Two bosons and an impurity in a one-dimensional trap

Two identical bosons A of mass 2 and an atom B of mass 1 move on a continuous line, each in a harmonic trap with ħ = ω = 1. Pairs repel by gδ(x − x′), with g(AA) = 0.5 and g(AB) = 5. E is the lowest level of even parity of the internal motion, without the centre of mass's ½.

Bounds are rounded outwards (lower ones down, upper ones up). Gaps come from the printed numbers.

In mass-scaled coordinates this is a plane oscillator, where a pair of reduced mass μ makes a δ line of strength γ = g√μ: 0.5√1 = 0.50000 for AA and 5√(2/3) = 4.0825 for AB. Each ordering fills a wedge of angle φ, with cos²φ = 1 × (2/3)/2² = 1/6 (65.905°) for AAB and cos²φ = (2/3) × (2/3)/1² = 4/9 (48.190°) for ABA. Free levels are 1, 3, 3, 5, 5, 5, 7, 7, …, and hard cores on all three pairs give 1 + 180°/65.905° in AAB, so 1 ≤ E ≤ 3.732.

In the free state with (0, 0) quanta along and across AA, √π V = 0.50000 + 2 × 4.0825 ≈ 8.665, so first order estimates 1 + 8.665/√π = 5.889, beyond even the hard-core value.

Weinstein weakens each line by letting it act on only n Hermite modes. With G their free resolvent, each negative eigenvalue of 1/γ + G(ε) is a level lifted above ε. Take ε = 2.21 and the mode exp(−x²/2), which leaves 1.71 for the motion across. On one line G = Γ(−0.605)/2Γ(−0.105) = 0.1818. Between lines √π G = Σⱼ C(2j, j) 4⁻ʲ cos²ʲφ/(2j + 1 − ε):
AA and AB: −1/1.21 + (1/12)/0.79 + (1/96)/2.79 + (5/3456)/4.79 + 0.000211/6.79 + …, so the whole series gives G = −0.4045
AB and the other AB: −1/1.21 + (2/9)/0.79 + (2/27)/2.79 + (20/729)/4.79 + (70/6561)/6.79 + …, so G = −0.2881.
On AA and the normalized sum of the AB modes (whose coupling to AA gains √2), 1/γ + G = [[2.0000 + 0.1818, −0.5720], [−0.5720, 0.2449 + 0.1818 − 0.2881]], with eigenvalues −0.011 and 2.33. Of one free level under 2.21, none can stay, so E ≥ 2.21. At 2.26, [[2.227, −0.540], [−0.540, 0.213]] lifts zero of one, too few.

Rayleigh–Ritz with polynomials in each wedge's polar coordinates gives upper bounds. Gaps are relative to the shift from 1, about 1.46.
n | trial functions | lower | upper | gap | time
1 | 6 | 2.21 | 2.52 | 21% | 40 ms
2 | 15 | 2.432 | 2.457 | 1.7% | 50 ms
4 | 45 | 2.4510 | 2.4553 | 0.29% | 90 ms
8 | 91 | 2.4541 | 2.4553 | 0.082% | 0.12 s
16 | 191 | 2.45488 | 2.45522 | 0.023% | 0.25 s
32 | 305 | 2.45510 | 2.45522 | 0.0082% | 0.48 s
So 2.45510 ≤ E ≤ 2.45522. Eight modes give 2.176 without AA (whose trial ⟨V⟩ is 0.232) and 1.233 without AB (whose trial ⟨V⟩ is 0.206).

The same methods enclose the other low levels of this symmetry.
level | free | bounds (lower at n = 8) | all cores hard
second | 3 | [4.12003, 4.12025] | 1 + 180°/48.190° ≈ 4.735 in ABA
third | 3 | [4.3709, 4.3740] | 3 + 180°/65.905° ≈ 5.731 in AAB
fourth | 5 | [5.195059, 5.195068] | 1 + 360°/65.905° ≈ 6.462 in AAB
fifth | 5 | [6.03770, 6.03836] | 3 + 180°/48.190° ≈ 6.735 in ABA
sixth | 5 | [6.3061, 6.3121] | 5 + 180°/65.905° ≈ 7.731 in AAB

Scaling all couplings:
g(AA), g(AB) | lower at n = 16 | upper
0.05, 0.5 | 1.408351 | 1.408370
0.25, 2.5 | 2.13916 | 2.13942
1, 10 | 2.76034 | 2.76066
5, 50 | 3.406881 | 3.406965